Making a bootstrap see the offset charge of a loop of three Josephson junctions

Superconducting islands 1 and 2 and the ground, 0, are joined by the junctions 1–0, 1–2 (flux phase π) and 2–0. A junction of the default area, 1, has capacitance C and Josephson energy 2, in units of e²/2C. H = 4(n − g)ᵀc⁻¹(n − g) + V, where c is the capacitance matrix in units of C, nⱼ = −i ∂/∂φⱼ counts Cooper pairs, with no cut-off, the offset charges are g = (0.2, 0.25), and
  V = −2 cos φ₁ − 2 cos φ₂ + 2 cos(φ₁ − φ₂).
Bound the ground energy E₀.

Bounds, including those on the charging energy, ε and the shift, are rounded outwards (lower ones down, upper ones up). Gaps and percentages come from the printed numbers.

Here c = [2, −1; −1, 2], so the charging energy at g = 0 is (8n₁² + 8n₁n₂ + 8n₂²)/3. With the offsets it is (400n₁² + 400n₁n₂ + 400n₂² − 260n₁ − 280n₂ + 61)/150. With uⱼ = exp(iφⱼ), n − g has the same commutators as n, so squares alone can't prove more than the ground energy at g = 0. But charges are integers, which makes each of these products P nonnegative:
  n₁(n₁ − 1), n₂(n₂ − 1), (n₁ + n₂)(n₁ + n₂ − 1), (n₁ − n₂)(n₁ − n₂ + 1)

Subtracting
  1.1(n₁ + n₂)(n₁ + n₂ − 1)
leaves the charging energy (235n₁² + 70n₁n₂ + 235n₂² − 95n₁ − 115n₂ + 61)/150, which is at least 0.2688 for all real n. Its offset can only raise the energy, so E₀ ≥ 0.2688 + min ε, where ε is the local energy of any exp F under (47n₁² + 14n₁n₂ + 47n₂²)/30 + V. Take
  F = 0.55 cos φ₁ + 0.55 cos φ₂ − 0.45 cos(φ₁ − φ₂)
  ∂₁F = −0.55 sin φ₁ + 0.45 sin(φ₁ − φ₂)
  ∂₂F = −0.55 sin φ₂ − 0.45 sin(φ₁ − φ₂)
  ε = (−17854 − 19400 cos φ₁ − 19400 cos φ₂ + 5687 cos 2φ₁ + 1694 cos(φ₁ + φ₂) + 17506 cos(φ₁ − φ₂) + 5687 cos 2φ₂ − 7920 cos(2φ₁ − φ₂) − 7920 cos(φ₁ − 2φ₂) + 6480 cos(2φ₁ − 2φ₂))/24000
A sum of squares proves ε ≥ −1.65, so E₀ ≥ −1.3812. On the charge states (−1, 1), (0, 0), (0, 1), (1, −1), (1, 0),
  H = [2.94, 1, −1, 0, 0; 1, 61/150, −1, 1, −1; −1, −1, 181/150, 0, 1; 0, 1, 0, 481/150, −1; 0, −1, 1, −1, 1.34],
and the vector (−0.2, 1, 0.31, −0.2, 0.26) gives E₀ ≤ −0.55.

Level L imposes ⟨O†O⟩ ≥ 0 on products of up to L of V's exponentials, or up to L − 1 and one charge, and ⟨O†PO⟩ ≥ 0 on products of up to L − 1. The duals are checked exactly. The gap is the distance to the best upper bound, relative to the shift E₀(g) − E₀(0) ≈ 0.281.

L | free moments | lower bound without P | with P | gap | seconds
1 | 20 | −1.51 | −1.42 | 2.0 | 0.03
2 | 98 | −1.1377 | −0.8840 | 0.13 | 0.4
3 | 248 | −1.1281 | −0.8484 | 0.0078 | 7

A trial state with all |nⱼ| ≤ 15 gives E₀ ≤ −0.8462. At g = 0, the last bound without P and a similar trial state put E₀(0) in [−1.1281, −1.1274], so the shift lies in [0.2790, 0.2819]. At level 2 the heaviest term with P is about 0.87 O†PO, with P = (n₁ + n₂)(n₁ + n₂ − 1) and O ≈ 1 − 0.1u₁ − 0.1u₂ − 0.1u₂⁻¹ − 0.1u₁⁻¹ − 0.1u₁u₂⁻¹ − 0.1u₁⁻¹u₂, rounded to tenths and without any smaller terms.

kept at level 2 (selected cases) | lower bound | part of the full gain
no P | −1.1377 | 0%
only ⟨P⟩ ≥ 0 | −1.0775 | 23.7%
only single islands' P | −0.9503 | 73.9%
only P = n₁(n₁ − 1) | −1.0875 | 19.8%
only P = n₂(n₂ − 1) | −1.0573 | 31.7%
only P = (n₁ + n₂)(n₁ + n₂ − 1) | −0.9382 | 78.6%
everything | −0.8840 | 100%

The last optimum without P has ⟨n⟩ = g, and its least ⟨P⟩ is ⟨(n₁ + n₂)(n₁ + n₂ − 1)⟩ = −0.12, which no integer charge allows.

As the first offset varies, with the products P shifted to follow it:

g₁ | E₀, from level 2 and a trial state
0 | [−1.030, −1.007]
0.4 | [−0.754, −0.679]
0.6 | [−0.931, −0.898]
0.8 | [−1.048, −1.025]